# Bounds from the two-particle reduced Hamiltonian: one C–C π bond and one C–S π bond of the molecule FC=C=S

The molecule C₂HFS (SMILES FC=C=S, with its heavy atoms numbered from the left). It lies in the xy plane. Bond lengths in Å: C2–C3 1.30; C3–S 1.55. We keep 4 electrons in 4 localized RHF/6-31G orbitals, and freeze the other 34. Filled in the mean field: 1 = πz(C2–C3), 2 = π(C3–S). Empty: 3 = π*(C3–S), 4 = πz*(C2–C3).

H = Σ h_pq E_pq + ½ Σ (pq|rs) (E_pq E_rs − δ_qr E_ps), where E_pq = a†_p↑ a_q↑ + a†_p↓ a_q↓. It is defined by these rounded integrals, in units of 10 millihartree, with h_pq = h_qp and (pq|rs) = (qp|rs) = (rs|pq). Any others are zero.
h11 = −155, h22 = −146, h33 = −131, h44 = −120, h14 = 14, h23 = −19
(11|11) = 48, (11|22) = 30, (11|33) = 37, (11|44) = 46, (22|22) = 41, (22|33) = 41, (22|44) = 32, (33|33) = 47, (33|44) = 38, (44|44) = 47
(12|12) = 1, (13|13) = 1, (14|14) = 14, (23|23) = 12, (24|24) = 1, (34|34) = 1
(11|23) = 10, (22|14) = −7, (33|14) = −9, (33|23) = 7, (44|14) = −1, (44|23) = 9
(12|13) = 1, (12|24) = −1, (12|34) = −1, (13|24) = −1, (13|34) = −1, (14|23) = −3, (24|34) = 1

Proved bounds are rounded outwards, and the gaps between them come from the printed numbers. Means, estimates and other approximate numbers below are rounded one at a time, so a list of them can miss its exact total in the last digit, and one that shows as zero may just be small. The bounds and gains that are used to compare choices come from unrounded coefficients, so a proof with rounded ones can differ from them. Choices that are combined are tuned again together, so their gains do not simply add.

The aim is to bound the lowest energy E of 4 electrons from below, with a proof that diagonalizes only a two-particle matrix.

## A trial state

H is small enough to diagonalize numerically, so we use the ground state and its energy to choose a short trial state, allowing up to nine configurations and 36 determinants in all. For an upper bound, mix these configurations, where |2200⟩ means a†_1↑ a†_1↓ a†_2↑ a†_2↓ acting on the vacuum, and so on:
φ1 = |2200⟩
φ2 = |0202⟩
φ3 = |2020⟩
φ4 = |↑↓↑↓⟩ − |↑↓↓↑⟩ − |↓↑↑↓⟩ + |↓↑↓↑⟩
φ5 = |0022⟩
The determinant |2200⟩ has the energy −2·155 − 2·146 + 48 + 41 + 4·30 − 2·1 = −395. By the Slater–Condon rules, the lower triangle of ⟨φi|H + 395|φj⟩ is
φ1: 0
φ2: 14, 77
φ3: 12, 0, 64
φ4: 8, 2, 2, 220
φ5: 0, 12, 14, 8, 137
Take ψ = 50 φ1 − 9 φ2 − 9 φ3 − 2 φ4 + 2 φ5. Then ⟨ψ|H + 395|ψ⟩ = −13007 and ⟨ψ|ψ⟩ = 2682, so E ≤ −395 − 13007/2682 ≤ −399.84.

## Putting every pair in the lowest pair state

Each of N particles belongs to N − 1 pairs, so H is the sum over all pairs of M/(N − 1), where M = h(1) + h(2) + (N − 1) v(1, 2) is Coleman's reduced Hamiltonian for two particles, and v is the repulsion. If M's lowest eigenvalue is m, then M − m is a sum of projectors on pair states, each of which contributes the square of an operator that removes a pair. There are N(N − 1)/2 pairs, so E ≥ N m/2.

Write s12 for the singlet pair state of orbitals 1 and 2, t12 for their triplets, and so on. The diagonal of M is 2 h_pp + (N − 1)(pp|pp) for s_pp, and h_pp + h_qq + (N − 1)((pp|qq) ± (pq|pq)) for s_pq and t_pq. All eigenvalues below include the off-diagonal elements too, and were bounded in exact arithmetic.

With N = 4 electrons, the diagonal is
s11 −166, s12 −208, s13 −172, s14 −95, s22 −169, s23 −118, s24 −167, s33 −121, s34 −134, s44 −99
t12 −214, t13 −178, t14 −179, t23 −190, t24 −173, t34 −140
Its lowest singlet and triplet eigenvalues are at least −213.96 and −216.05, so E ≥ −2·216.05 = −432.1.

The same can be done with the 4 holes. The completely filled state has the energy −85. Holes repel each other as electrons do, and their one-particle matrix is minus the Fock matrix of that state, h′_pq = −h_pq − Σ_r (2 (pq|rr) − (pr|rq)):
h′11 = −103, h′22 = −87, h′33 = −134, h′44 = −143, h′14 = 17, h′23 = −24

With N = 4 holes, the diagonal is
s11 −62, s12 −97, s13 −123, s14 −66, s22 −51, s23 −62, s24 −131, s33 −127, s34 −160, s44 −145
t12 −103, t13 −129, t14 −150, t23 −134, t24 −137, t34 −166
Its lowest singlet and triplet eigenvalues are at least −165.37 and −167.77, so E ≥ −85 − 2·167.77 = −420.54.

Holes do better, so go on with holes. The bound is still about 20.7 below the upper bound.

## Limits on how the pairs can be distributed

From now on let s12 and t12 also stand for the mean numbers of hole pairs in those states, and n1 for the mean number of holes in orbital 1. Counting pairs gives 3 n1 = 2 s11 + Σ_q (s1q + t1q), over q ≠ 1. The bound lets all 6 pairs sit in one state, which fermions can't do. None of these quantities can be negative:
- 3 − Σ s, summed over all singlet states, which is half the excess of the total spin squared over its least value.
- 1 − n_p + s_pp, 2 − n_p − n_q + 2 s_pq and 6 − 3 n_p − 3 n_q + 2 t_pq, from squaring the operators that add a pair of holes (the D condition).
- n_p − 2 s_pp, n_p + s_pq − t_pq and 3 n_p − 3 s_pq − t_pq, from squaring the operators that flip a spin in p, or move a particle from p to q without or with a spin matrix (the G condition).
Subtracting any positive multiples of them from H only lowers it, and changes only the diagonal of M and a constant. Subtracting x s_pq or x t_pq lowers that element by 3x, and subtracting x n_p lowers each element by x for each of its particles in p.

Optimizing all 45 quantities together shows that they could raise the bound to about −409.42 (computed, not proved), and we look for a short proof that comes close to that. We add a few quantities at a time, and stop when the rest would close little of the gap to the upper bound.

## Round 1

The bound so far would be reached by about these numbers of pairs, after sharing out any under 0.1 among the rest:
t13 = 0.19, t34 = 5.81
They imply n ≈ (0.06, 0.00, 2.00, 1.94), against (0.07, 0.07, 1.93, 1.93) in ψ. By itself a quantity can help only if it is negative for these numbers, and it can be used most heavily if it is nearly zero in ψ. Each table has a selection of the quantities not yet subtracted. Of those that are clearly negative, it has up to seven that are most negative compared with their effect on M, and any with Σ s. Of those that are clearly positive, it has the one that is smallest in ψ. The last column is what each quantity would add alone, with the best multiples (computed, not proved).

| quantity | for these numbers | in ψ | gain |
| --- | --- | --- | --- |
| 3 − Σ s | 3.00 | 0.00 | 0.0 |
| 1 − n3 + s33 | −1.00 | 0.03 | 4.0 |
| 1 − n4 + s44 | −0.94 | 0.03 | 2.1 |
| 2 − n1 − n3 + 2 s13 | −0.06 | 0.06 | 0.2 |
| n1 + s13 − t13 | −0.13 | 0.01 | 0.4 |
| 2 − n3 − n4 + 2 s34 | −1.94 | 0.01 | 0.8 |
| n3 + s34 − t34 | −3.81 | 0.07 | 1.6 |
| n4 + s34 − t34 | −3.87 | 0.07 | 1.6 |

Optimizing these together, and leaving out those that add little, leads us to subtract
4.6(3 − Σ s) + 12.7(1 − n3 + s33) + 2.8(n3 + s34 − t34)

This leaves the constant 26.5 to pay, and the diagonal of M becomes
s11 −48.2, s12 −83.2, s13 −99.3, s14 −52.2, s22 −37.2, s23 −38.3, s24 −117.2, s33 −131.5, s34 −144.7, s44 −131.2
t12 −103, t13 −119.1, t14 −150, t23 −124.1, t24 −137, t34 −147.7
Its lowest singlet and triplet eigenvalues are at least −150.06 and −150.06, so E ≥ −85 − 2·150.06 − 26.5 = −411.62.

## Round 2

The bound so far would be reached by about these numbers of pairs, after sharing out any under 0.1 among the rest:
s11 = 0.25, s34 = 0.95, s44 = 1.74, t13 = 0.12, t14 = 0.87, t34 = 2.07
They imply n ≈ (0.50, 0.00, 1.05, 2.46).

| quantity | for these numbers | in ψ | gain |
| --- | --- | --- | --- |
| n4 − 2 s44 | −1.02 | 0.01 | 1.1 |
| 2 − n1 − n4 + 2 s14 | −0.95 | 0.00 | 1.2 |
| 6 − 3 n1 − 3 n4 + 2 t14 | −1.12 | 0.01 | 1.3 |
| n1 + s14 − t14 | −0.37 | 0.07 | 0.4 |
| 2 − n2 − n3 + 2 s23 | 0.95 | 0.00 | 0.0 |
| 2 − n2 − n4 + 2 s24 | −0.46 | 0.06 | 0.9 |
| 6 − 3 n2 − 3 n4 + 2 t24 | −1.37 | 0.19 | 0.9 |
| 3 n3 − 3 s34 − t34 | −1.78 | 0.18 | 0.9 |

Optimizing these together with the ones subtracted earlier, and leaving out those that add little, leads us to subtract, in all,
9(1 − n3 + s33) + 2.2(6 − 3 n1 − 3 n4 + 2 t14) + 0.4(n3 + s34 − t34)

This leaves the constant 22.2 to pay, and the diagonal of M becomes
s11 −48.8, s12 −90.4, s13 −107.8, s14 −52.8, s22 −51, s23 −53.4, s24 −124.4, s33 −136.8, s34 −146, s44 −131.8
t12 −96.4, t13 −113.8, t14 −150, t23 −125.4, t24 −130.4, t34 −149.6
Its lowest singlet and triplet eigenvalues are at least −151.53 and −151.51, so E ≥ −85 − 2·151.53 − 22.2 = −410.26.

## Where the slack is

As we saw, all the quantities together give about −409.42. They only change the diagonal of M. The full D, Q and G conditions, whose squares also mix different orbitals, would give about −400.17 with the same limit on the spin (both computed, not proved).

The lower bound is at most 10.42 below the upper bound. Evaluating each nonnegative part in ψ shows where that slack lies.

| part | slack |
| --- | --- |
| 9(1 − n3 + s33) | 0.29 |
| 2.2(6 − 3 n1 − 3 n4 + 2 t14) | 0.02 |
| 0.4(n3 + s34 − t34) | 0.03 |
| the pairs above the lowest eigenvalue of M | 10.08 |

## Result

So −410.26 ≤ E ≤ −399.84 is proved for this Hamiltonian. The window is 10.42 wide (about 104 millihartree). Diagonalizing in floating point gives E ≈ −399.99, which isn't part of the proof.

# The same method for 4 electrons in 4 orbitals of the cyanomethyl anion

The cyanomethyl anion (C₂H₂N⁻, SMILES N#C[CH2-], with its heavy atoms numbered from the left). Bond lengths in Å: N–C2 1.18; C2–C3 1.35. We keep 4 electrons in 4 localized RHF/cc-pVDZ orbitals, and freeze the other 18. Filled in the mean field: 1 = σ(C2–C3), 2 = π(N–C2). Empty: 3 = π*(N–C2–C3), 4 = σ*(C2–C3).

H = Σ h_pq E_pq + ½ Σ (pq|rs) (E_pq E_rs − δ_qr E_ps), where E_pq = a†_p↑ a_q↑ + a†_p↓ a_q↓. It is defined by these rounded integrals, in units of 10 millihartree, with h_pq = h_qp and (pq|rs) = (qp|rs) = (rs|pq). Any others are zero.
h11 = −206, h22 = −143, h33 = −112, h44 = −74, h12 = −2, h13 = 2, h14 = −14, h23 = 12, h34 = −1
(11|11) = 75, (11|22) = 34, (11|33) = 47, (11|44) = 69, (22|22) = 55, (22|33) = 47, (22|44) = 33, (33|33) = 51, (33|44) = 47, (44|44) = 69
(12|12) = 1, (13|13) = 3, (14|14) = 14, (23|23) = 12, (24|24) = 1, (34|34) = 3
(11|12) = 1, (11|13) = −1, (11|14) = 2, (11|23) = −10, (11|34) = −1, (22|13) = −1, (22|14) = 6, (22|23) = 7, (33|13) = −1, (33|14) = 7, (33|23) = −2, (33|34) = −1, (44|12) = 1, (44|14) = −1, (44|23) = −10, (44|34) = −1
(12|13) = −1, (12|24) = 1, (12|34) = −2, (13|14) = −1, (13|24) = −1, (13|34) = 2, (14|23) = −3, (24|34) = −1

The aim is to bound the lowest energy E of 4 electrons from below, with a proof that diagonalizes only a two-particle matrix.

## A trial state

H is small enough to diagonalize numerically, so we use the ground state and its energy to choose a short trial state, allowing up to nine configurations and 36 determinants in all. For an upper bound, mix these configurations, where |2200⟩ means a†_1↑ a†_1↓ a†_2↑ a†_2↓ acting on the vacuum, and so on:
φ1 = |2200⟩
φ2 = |2020⟩
φ3 = |0202⟩
φ4 = |↑↑↓↓⟩ − 2|↑↓↑↓⟩ + |↑↓↓↑⟩ + |↓↑↑↓⟩ − 2|↓↑↓↑⟩ + |↓↓↑↑⟩
The determinant |2200⟩ has the energy −2·206 − 2·143 + 75 + 55 + 4·34 − 2·1 = −434. By the Slater–Condon rules, the lower triangle of ⟨φi|H + 434|φj⟩ is
φ1: 0
φ2: 12, 106
φ3: 14, 0, 254
φ4: −18, −6, −6, 2244
Take ψ = 100 φ1 − 11 φ2 − 5 φ3 + φ4. Then ⟨ψ|H + 434|ψ⟩ = −22388 and ⟨ψ|ψ⟩ = 10158, so E ≤ −434 − 22388/10158 ≤ −436.20.

## Putting every pair in the lowest pair state

All eigenvalues below include the off-diagonal elements too, and were bounded in exact arithmetic.

With N = 4 electrons, the diagonal is
s11 −187, s12 −244, s13 −168, s14 −31, s22 −121, s23 −78, s24 −115, s33 −71, s34 −36, s44 59
t12 −250, t13 −186, t14 −115, t23 −150, t24 −121, t34 −54
Its lowest singlet and triplet eigenvalues are at least −249.88 and −253.51, so E ≥ −2·253.51 = −507.02.

The same can be done with the 4 holes. The completely filled state has the energy 220. Holes repel each other as electrons do, and their one-particle matrix is minus the Fock matrix of that state, h′_pq = −h_pq − Σ_r (2 (pq|rr) − (pr|rq)):
h′11 = −151, h′22 = −126, h′33 = −203, h′44 = −275, h′12 = −1, h′13 = 2, h′14 = −10, h′23 = 21, h′34 = 4

With N = 4 holes, the diagonal is
s11 −77, s12 −172, s13 −204, s14 −177, s22 −87, s23 −152, s24 −299, s33 −253, s34 −328, s44 −343
t12 −178, t13 −222, t14 −261, t23 −224, t24 −305, t34 −346
Its lowest singlet and triplet eigenvalues are at least −352.35 and −347.25, so E ≥ 220 − 2·352.35 = −484.7.

Holes do better, so go on with holes. The bound is still about 48.5 below the upper bound.

## Limits on how the pairs can be distributed

From now on let s12 and t12 also stand for the mean numbers of hole pairs in those states, and n1 for the mean number of holes in orbital 1. Counting pairs gives 3 n1 = 2 s11 + Σ_q (s1q + t1q), over q ≠ 1. None of these quantities can be negative:
- 3 − Σ s, summed over all singlet states, which is half the excess of the total spin squared over its least value.
- 1 − n_p + s_pp, 2 − n_p − n_q + 2 s_pq and 6 − 3 n_p − 3 n_q + 2 t_pq, from squaring the operators that add a pair of holes (the D condition).
- n_p − 2 s_pp, n_p + s_pq − t_pq and 3 n_p − 3 s_pq − t_pq, from squaring the operators that flip a spin in p, or move a particle from p to q without or with a spin matrix (the G condition).
Subtracting x s_pq or x t_pq lowers that element by 3x, and subtracting x n_p lowers each element by x for each of its particles in p.

Optimizing all 45 quantities together shows that they could raise the bound to about −448.71 (computed, not proved), and we look for a short proof that comes close to that.

## Round 1

The bound so far would be reached by about these numbers of pairs, after sharing out any under 0.1 among the rest:
s11 = 0.13, s44 = 5.87
They imply n ≈ (0.09, 0.00, 0.00, 3.91), against (0.01, 0.03, 1.97, 1.99) in ψ. That puts more than two holes in orbital 4. The last column is what each quantity would add alone, with the best multiples (computed, not proved).

| quantity | for these numbers | in ψ | gain |
| --- | --- | --- | --- |
| 3 − Σ s | −3.00 | 0.00 | 5.1 |
| n4 − 2 s44 | −7.83 | 0.00 | 8.1 |
| n1 + s13 − t13 | 0.09 | 0.00 | 0.0 |
| 2 − n1 − n4 + 2 s14 | −2.00 | 0.00 | 10.2 |
| 6 − 3 n1 − 3 n4 + 2 t14 | −6.00 | 0.00 | 10.2 |
| 2 − n2 − n4 + 2 s24 | −1.91 | 0.00 | 10.4 |
| 6 − 3 n2 − 3 n4 + 2 t24 | −5.74 | 0.02 | 10.0 |
| 6 − 3 n3 − 3 n4 + 2 t34 | −5.74 | 0.00 | 5.0 |

Optimizing these together, and leaving out those that add little, leads us to subtract
30.7(2 − n1 − n4 + 2 s14)

This leaves the constant 61.4 to pay, and the diagonal of M becomes
s11 −15.6, s12 −141.3, s13 −173.3, s14 −299.8, s22 −87, s23 −152, s24 −268.3, s33 −253, s34 −297.3, s44 −281.6
t12 −147.3, t13 −191.3, t14 −199.6, t23 −224, t24 −274.3, t34 −315.3
Its lowest singlet and triplet eigenvalues are at least −316.34 and −316.53, so E ≥ 220 − 2·316.53 − 61.4 = −474.46.

## Round 2

The bound so far would be reached by about these numbers of pairs, after sharing out any under 0.1 among the rest:
t24 = 0.11, t34 = 5.89
They imply n ≈ (0.00, 0.04, 1.96, 2.00).

| quantity | for these numbers | in ψ | gain |
| --- | --- | --- | --- |
| 3 − Σ s | 3.00 | 0.00 | 0.0 |
| 1 − n3 + s33 | −0.96 | 0.01 | 9.8 |
| 1 − n4 + s44 | −1.00 | 0.00 | 6.4 |
| n2 + s24 − t24 | −0.07 | 0.00 | 0.5 |
| 2 − n3 − n4 + 2 s34 | −1.96 | 0.00 | 4.5 |
| n3 + s34 − t34 | −3.93 | 0.01 | 8.6 |
| n4 + s34 − t34 | −3.89 | 0.03 | 7.9 |

Optimizing these together with the ones subtracted earlier, and leaving out those that add little, leads us to subtract, in all,
30.7(3 − Σ s) + 24.3(1 − n3 + s33) + 23.2(1 − n4 + s44) + 25.6(2 − n1 − n4 + 2 s14) + 14.5(n2 + s24 − t24) + 17.4(n3 + s34 − t34)

This leaves the constant 190.8 to pay, and the diagonal of M becomes
s11 66.3, s12 −68.8, s13 −79.4, s14 −164.1, s22 −23.9, s23 −67.5, s24 −216.1, s33 −220, s34 −232.4, s44 −222.9
t12 −166.9, t13 −189.5, t14 −186.6, t23 −231.6, t24 −227.2, t34 −238.1
Its lowest singlet and triplet eigenvalues are at least −241.55 and −241.54, so E ≥ 220 − 2·241.55 − 190.8 = −453.9.

## Round 3

The bound so far would be reached by about these numbers of pairs, after sharing out any under 0.1 among the rest:
s14 = 0.14, s24 = 0.22, s33 = 0.47, s34 = 0.97, s44 = 1.23, t24 = 0.5, t34 = 2.47
They imply n ≈ (0.05, 0.24, 1.46, 2.25).

| quantity | for these numbers | in ψ | gain |
| --- | --- | --- | --- |
| n4 − 2 s44 | −0.21 | 0.00 | 3.6 |
| n1 + s13 − t13 | 0.05 | 0.00 | 0.0 |
| 6 − 3 n1 − 3 n4 + 2 t14 | −0.90 | 0.00 | 5.1 |
| 3 n1 − 3 s14 − t14 | −0.28 | 0.02 | 1.6 |
| 6 − 3 n2 − 3 n4 + 2 t24 | −0.48 | 0.02 | 3.0 |
| 3 n2 − 3 s24 − t24 | −0.44 | 0.00 | 2.4 |
| 6 − 3 n3 − 3 n4 + 2 t34 | −0.20 | 0.00 | 1.4 |
| 3 n3 − 3 s34 − t34 | −1.00 | 0.02 | 3.8 |

Optimizing these together with the ones subtracted earlier, and leaving out those that add little, leads us to subtract, in all,
17.1(1 − n4 + s44) + 17.8(6 − 3 n1 − 3 n4 + 2 t14) + 2.3(n3 + s34 − t34)

This leaves the constant 123.9 to pay, and the diagonal of M becomes
s11 29.8, s12 −118.6, s13 −152.9, s14 −53.1, s22 −87, s23 −154.3, s24 −228.5, s33 −257.6, s34 −266.7, s44 −253.3
t12 −124.6, t13 −170.9, t14 −243.9, t23 −226.3, t24 −234.5, t34 −270.9
Its lowest singlet and triplet eigenvalues are at least −272.49 and −272.45, so E ≥ 220 − 2·272.49 − 123.9 = −448.88.

## Where the slack is

As we saw, all the quantities together give about −448.71. They only change the diagonal of M. The full D, Q and G conditions, whose squares also mix different orbitals, would give about −436.44 with the same limit on the spin (both computed, not proved).

The lower bound is at most 12.68 below the upper bound.

| part | slack |
| --- | --- |
| 17.1(1 − n4 + s44) | 0.04 |
| 17.8(6 − 3 n1 − 3 n4 + 2 t14) | 0.01 |
| 2.3(n3 + s34 − t34) | 0.02 |
| the pairs above the lowest eigenvalue of M | 12.61 |

## Result

So −448.88 ≤ E ≤ −436.20 is proved for this Hamiltonian. The window is 12.68 wide (about 127 millihartree). Diagonalizing in floating point gives E ≈ −436.35, which isn't part of the proof.

# The same method for 4 electrons in 4 orbitals of the cyanomethyl anion with its C2–C3 bond stretched to 2.45 Å

The cyanomethyl anion (C₂H₂N⁻, SMILES N#C[CH2-], with its heavy atoms numbered from the left), with its C2–C3 bond stretched from 1.35 to 2.45 Å. Bond lengths in Å: N–C2 1.18. We keep 4 electrons in 4 localized RHF/cc-pVDZ orbitals, and freeze the other 18. Filled in the mean field: 1 = sp(C2), 2 = π(N–C2). Empty: 3 = π*(N–C2), 4 = p(C3).

H = Σ h_pq E_pq + ½ Σ (pq|rs) (E_pq E_rs − δ_qr E_ps), where E_pq = a†_p↑ a_q↑ + a†_p↓ a_q↓. It is defined by these rounded integrals, in units of 10 millihartree, with h_pq = h_qp and (pq|rs) = (qp|rs) = (rs|pq). Any others are zero.
h11 = −153, h22 = −142, h33 = −113, h44 = −67, h14 = −23, h23 = 13, h34 = 1
(11|11) = 57, (11|22) = 36, (11|33) = 44, (11|44) = 35, (22|22) = 52, (22|33) = 51, (22|44) = 21, (33|33) = 55, (33|44) = 24, (44|44) = 58
(12|12) = 2, (13|13) = 5, (14|14) = 7, (23|23) = 14, (34|34) = 1
(11|14) = 10, (11|23) = −11, (22|14) = 7, (22|23) = 5, (33|13) = −1, (33|14) = 9, (44|14) = −7, (44|23) = −5
(12|13) = −3, (12|24) = 1, (12|34) = −1, (13|24) = −1, (13|34) = 2, (14|23) = −3

The aim is to bound the lowest energy E of 4 electrons from below, with a proof that diagonalizes only a two-particle matrix.

## A trial state

H is small enough to diagonalize numerically, so we use the ground state and its energy to choose a short trial state, allowing up to nine configurations and 36 determinants in all. For an upper bound, mix these configurations, where |2200⟩ means a†_1↑ a†_1↓ a†_2↑ a†_2↓ acting on the vacuum, and so on:
φ1 = |2200⟩
φ2 = |2020⟩
φ3 = |0202⟩
φ4 = |↑↑↓↓⟩ − 2|↑↓↑↓⟩ + |↑↓↓↑⟩ + |↓↑↑↓⟩ − 2|↓↑↓↑⟩ + |↓↓↑↑⟩
φ5 = |0220⟩
The determinant |2200⟩ has the energy −2·153 − 2·142 + 57 + 52 + 4·36 − 2·2 = −341. By the Slater–Condon rules, the lower triangle of ⟨φi|H + 341|φj⟩ is
φ1: 0
φ2: 14, 87
φ3: 7, 0, 117
φ4: −18, −12, −12, 1008
φ5: 5, 2, 1, 6, 114
Take ψ = 50 φ1 − 8 φ2 − 3 φ3 + φ4 − 2 φ5. Then ⟨ψ|H + 341|ψ⟩ = −7699 and ⟨ψ|ψ⟩ = 2589, so E ≤ −341 − 7699/2589 ≤ −343.97.

## Putting every pair in the lowest pair state

All eigenvalues below include the off-diagonal elements too, and were bounded in exact arithmetic.

With N = 4 electrons, the diagonal is
s11 −135, s12 −181, s13 −119, s14 −94, s22 −128, s23 −60, s24 −146, s33 −61, s34 −105, s44 40
t12 −193, t13 −149, t14 −136, t23 −144, t24 −146, t34 −111
Its lowest singlet and triplet eigenvalues are at least −193.39 and −196.88, so E ≥ −2·196.88 = −393.76.

The same can be done with the 4 holes. The completely filled state has the energy 58. Holes repel each other as electrons do, and their one-particle matrix is minus the Fock matrix of that state, h′_pq = −h_pq − Σ_r (2 (pq|rr) − (pr|rq)):
h′11 = −120, h′22 = −110, h′33 = −160, h′44 = −143, h′13 = 1, h′14 = −9, h′23 = 11, h′34 = −1

With N = 4 holes, the diagonal is
s11 −69, s12 −116, s13 −133, s14 −137, s22 −64, s23 −75, s24 −190, s33 −155, s34 −228, s44 −112
t12 −128, t13 −163, t14 −179, t23 −159, t24 −190, t34 −234
Its lowest singlet and triplet eigenvalues are at least −233.95 and −236.29, so E ≥ 58 − 2·236.29 = −414.58.

Electrons do better, so go on with electrons. The bound is still about 49.8 below the upper bound.

## Limits on how the pairs can be distributed

From now on let s12 and t12 also stand for the mean numbers of electron pairs in those states, and n1 for the mean number of electrons in orbital 1. Counting pairs gives 3 n1 = 2 s11 + Σ_q (s1q + t1q), over q ≠ 1. None of these quantities can be negative:
- 3 − Σ s, summed over all singlet states, which is half the excess of the total spin squared over its least value.
- 1 − n_p + s_pp, 2 − n_p − n_q + 2 s_pq and 6 − 3 n_p − 3 n_q + 2 t_pq, from squaring the operators that add a pair of electrons (the Q condition).
- n_p − 2 s_pp, n_p + s_pq − t_pq and 3 n_p − 3 s_pq − t_pq, from squaring the operators that flip a spin in p, or move a particle from p to q without or with a spin matrix (the G condition).
Subtracting x s_pq or x t_pq lowers that element by 3x, and subtracting x n_p lowers each element by x for each of its particles in p.

Optimizing all 45 quantities together shows that they could raise the bound to about −365.42 (computed, not proved), and we look for a short proof that comes close to that.

## Round 1

The bound so far would be reached by about these numbers of pairs, after sharing out any under 0.1 among the rest:
t12 = 5.65, t13 = 0.35
They imply n ≈ (2.00, 1.88, 0.12, 0.00), against (1.99, 1.95, 0.06, 0.01) in ψ. The last column is what each quantity would add alone, with the best multiples (computed, not proved).

| quantity | for these numbers | in ψ | gain |
| --- | --- | --- | --- |
| 3 − Σ s | 3.00 | 0.00 | 0.0 |
| 1 − n1 + s11 | −1.00 | 0.01 | 24.5 |
| 1 − n2 + s22 | −0.88 | 0.02 | 18.6 |
| 2 − n1 − n2 + 2 s12 | −1.88 | 0.01 | 1.2 |
| n1 + s12 − t12 | −3.65 | 0.06 | 2.3 |
| n2 + s12 − t12 | −3.77 | 0.02 | 2.4 |
| 2 − n1 − n3 + 2 s13 | −0.12 | 0.01 | 0.3 |
| n3 + s13 − t13 | −0.23 | 0.00 | 0.9 |

Optimizing these together, and leaving out those that add little, leads us to subtract
20.4(1 − n1 + s11) + 10(1 − n2 + s22)

This leaves the constant 30.4 to pay, and the diagonal of M becomes
s11 −155.4, s12 −150.6, s13 −98.6, s14 −73.6, s22 −138, s23 −50, s24 −136, s33 −61, s34 −105, s44 40
t12 −162.6, t13 −128.6, t14 −115.6, t23 −134, t24 −136, t34 −111
Its lowest singlet and triplet eigenvalues are at least −168 and −167.99, so E ≥ −2·168 − 30.4 = −366.4.

## Where the slack is

As we saw, all the quantities together give about −365.42. They only change the diagonal of M. The full D, Q and G conditions, whose squares also mix different orbitals, would give about −344.35 with the same limit on the spin (both computed, not proved).

The lower bound is at most 22.43 below the upper bound.

| part | slack |
| --- | --- |
| 20.4(1 − n1 + s11) | 0.10 |
| 10(1 − n2 + s22) | 0.25 |
| the pairs above the lowest eigenvalue of M | 22.08 |

## Result

So −366.40 ≤ E ≤ −343.97 is proved for this Hamiltonian. The window is 22.43 wide (about 224 millihartree). Diagonalizing in floating point gives E ≈ −344.14, which isn't part of the proof.

# The same method for 4 electrons in 4 orbitals of the cyanomethyl anion with its C2–C3 bond stretched to 2.95 Å

The cyanomethyl anion (C₂H₂N⁻, SMILES N#C[CH2-], with its heavy atoms numbered from the left), with its C2–C3 bond stretched from 1.35 to 2.95 Å. Bond lengths in Å: N–C2 1.18. We keep 4 electrons in 4 localized RHF/cc-pVDZ orbitals, and freeze the other 18. Filled in the mean field: 1 = sp(C2), 2 = π(N–C2). Empty: 3 = π*(N–C2), 4 = p(C3).

H = Σ h_pq E_pq + ½ Σ (pq|rs) (E_pq E_rs − δ_qr E_ps), where E_pq = a†_p↑ a_q↑ + a†_p↓ a_q↓. It is defined by these rounded integrals, in units of 10 millihartree, with h_pq = h_qp and (pq|rs) = (qp|rs) = (rs|pq). Any others are zero.
h11 = −153, h22 = −140, h33 = −112, h44 = −46, h14 = −13, h23 = 13, h24 = 1
(11|11) = 60, (11|22) = 37, (11|33) = 46, (11|44) = 23, (22|22) = 52, (22|33) = 51, (22|44) = 15, (33|33) = 55, (33|44) = 17, (44|44) = 60
(12|12) = 2, (13|13) = 6, (14|14) = 2, (23|23) = 14
(11|14) = 6, (11|23) = −11, (22|14) = 3, (22|23) = 5, (33|14) = 5, (44|14) = −4, (44|23) = −3
(12|13) = −4, (12|34) = −1, (13|34) = 1, (14|23) = −1

The aim is to bound the lowest energy E of 4 electrons from below, with a proof that diagonalizes only a two-particle matrix.

## A trial state

H is small enough to diagonalize numerically, so we use the ground state and its energy to choose a short trial state, allowing up to nine configurations and 36 determinants in all. For an upper bound, mix these configurations, where |2200⟩ means a†_1↑ a†_1↓ a†_2↑ a†_2↓ acting on the vacuum, and so on:
φ1 = |2200⟩
φ2 = |2020⟩
φ3 = |0220⟩
The determinant |2200⟩ has the energy −2·153 − 2·140 + 60 + 52 + 4·37 − 2·2 = −330. By the Slater–Condon rules, the lower triangle of ⟨φi|H + 330|φj⟩ is
φ1: 0
φ2: 14, 87
φ3: 6, 2, 109
Take ψ = 20 φ1 − 3 φ2 − φ3. Then ⟨ψ|H + 330|ψ⟩ = −1016 and ⟨ψ|ψ⟩ = 410, so E ≤ −330 − 1016/410 ≤ −332.47.

## Putting every pair in the lowest pair state

All eigenvalues below include the off-diagonal elements too, and were bounded in exact arithmetic.

With N = 4 electrons, the diagonal is
s11 −126, s12 −176, s13 −109, s14 −124, s22 −124, s23 −57, s24 −141, s33 −59, s34 −107, s44 88
t12 −188, t13 −145, t14 −136, t23 −141, t24 −141, t34 −107
Its lowest singlet and triplet eigenvalues are at least −189.58 and −189.88, so E ≥ −2·189.88 = −379.76.

The same can be done with the 4 holes. The completely filled state has the energy 33. Holes repel each other as electrons do, and their one-particle matrix is minus the Fock matrix of that state, h′_pq = −h_pq − Σ_r (2 (pq|rr) − (pr|rq)):
h′11 = −109, h′22 = −102, h′33 = −151, h′44 = −122, h′14 = −4, h′23 = 6, h′24 = −1

With N = 4 holes, the diagonal is
s11 −38, s12 −94, s13 −104, s14 −156, s22 −48, s23 −58, s24 −179, s33 −137, s34 −222, s44 −64
t12 −106, t13 −140, t14 −168, t23 −142, t24 −179, t34 −222
Its lowest singlet and triplet eigenvalues are at least −223.79 and −223.01, so E ≥ 33 − 2·223.79 = −414.58.

Electrons do better, so go on with electrons. The bound is still about 47.3 below the upper bound.

## Limits on how the pairs can be distributed

From now on let s12 and t12 also stand for the mean numbers of electron pairs in those states, and n1 for the mean number of electrons in orbital 1. Counting pairs gives 3 n1 = 2 s11 + Σ_q (s1q + t1q), over q ≠ 1. None of these quantities can be negative:
- 3 − Σ s, summed over all singlet states, which is half the excess of the total spin squared over its least value.
- 1 − n_p + s_pp, 2 − n_p − n_q + 2 s_pq and 6 − 3 n_p − 3 n_q + 2 t_pq, from squaring the operators that add a pair of electrons (the Q condition).
- n_p − 2 s_pp, n_p + s_pq − t_pq and 3 n_p − 3 s_pq − t_pq, from squaring the operators that flip a spin in p, or move a particle from p to q without or with a spin matrix (the G condition).
Subtracting x s_pq or x t_pq lowers that element by 3x, and subtracting x n_p lowers each element by x for each of its particles in p.

Optimizing all 45 quantities together shows that they could raise the bound to about −351.69 (computed, not proved), and we look for a short proof that comes close to that.

## Round 1

The bound so far would be reached by about these numbers of pairs, after sharing out any under 0.1 among the rest:
t12 = 5.81, t13 = 0.19
They imply n ≈ (2.00, 1.94, 0.06, 0.00), against (2.00, 1.96, 0.05, 0.00) in ψ. The last column is what each quantity would add alone, with the best multiples (computed, not proved).

| quantity | for these numbers | in ψ | gain |
| --- | --- | --- | --- |
| 3 − Σ s | 3.00 | 0.00 | 0.0 |
| 1 − n1 + s11 | −1.00 | 0.00 | 25.6 |
| 1 − n2 + s22 | −0.94 | 0.02 | 15.0 |
| 2 − n1 − n2 + 2 s12 | −1.94 | 0.00 | 0.1 |
| n1 + s12 − t12 | −3.81 | 0.04 | 0.2 |
| n2 + s12 − t12 | −3.87 | 0.00 | 0.2 |
| 2 − n1 − n3 + 2 s13 | −0.06 | 0.00 | 0.0 |
| n3 + s13 − t13 | −0.13 | 0.00 | 0.1 |

Optimizing these together, and leaving out those that add little, leads us to subtract
0.4(3 − Σ s) + 23.2(1 − n1 + s11) + 6.4(1 − n2 + s22)

This leaves the constant 30.8 to pay, and the diagonal of M becomes
s11 −148, s12 −145.2, s13 −84.6, s14 −99.6, s22 −129.2, s23 −49.4, s24 −133.4, s33 −57.8, s34 −105.8, s44 89.2
t12 −158.4, t13 −121.8, t14 −112.8, t23 −134.6, t24 −134.6, t34 −107
Its lowest singlet and triplet eigenvalues are at least −160.82 and −160.8, so E ≥ −2·160.82 − 30.8 = −352.44.

## Where the slack is

As we saw, all the quantities together give about −351.69. They only change the diagonal of M. The full D, Q and G conditions, whose squares also mix different orbitals, would give about −332.70 with the same limit on the spin (both computed, not proved).

The lower bound is at most 19.97 below the upper bound.

| part | slack |
| --- | --- |
| 0.4(3 − Σ s) | 0.00 |
| 23.2(1 − n1 + s11) | 0.06 |
| 6.4(1 − n2 + s22) | 0.14 |
| the pairs above the lowest eigenvalue of M | 19.76 |
| rounding of the total and of the rows above | 0.01 |

## Result

So −352.44 ≤ E ≤ −332.47 is proved for this Hamiltonian. The window is 19.97 wide (about 200 millihartree). Diagonalizing in floating point gives E ≈ −332.67, which isn't part of the proof.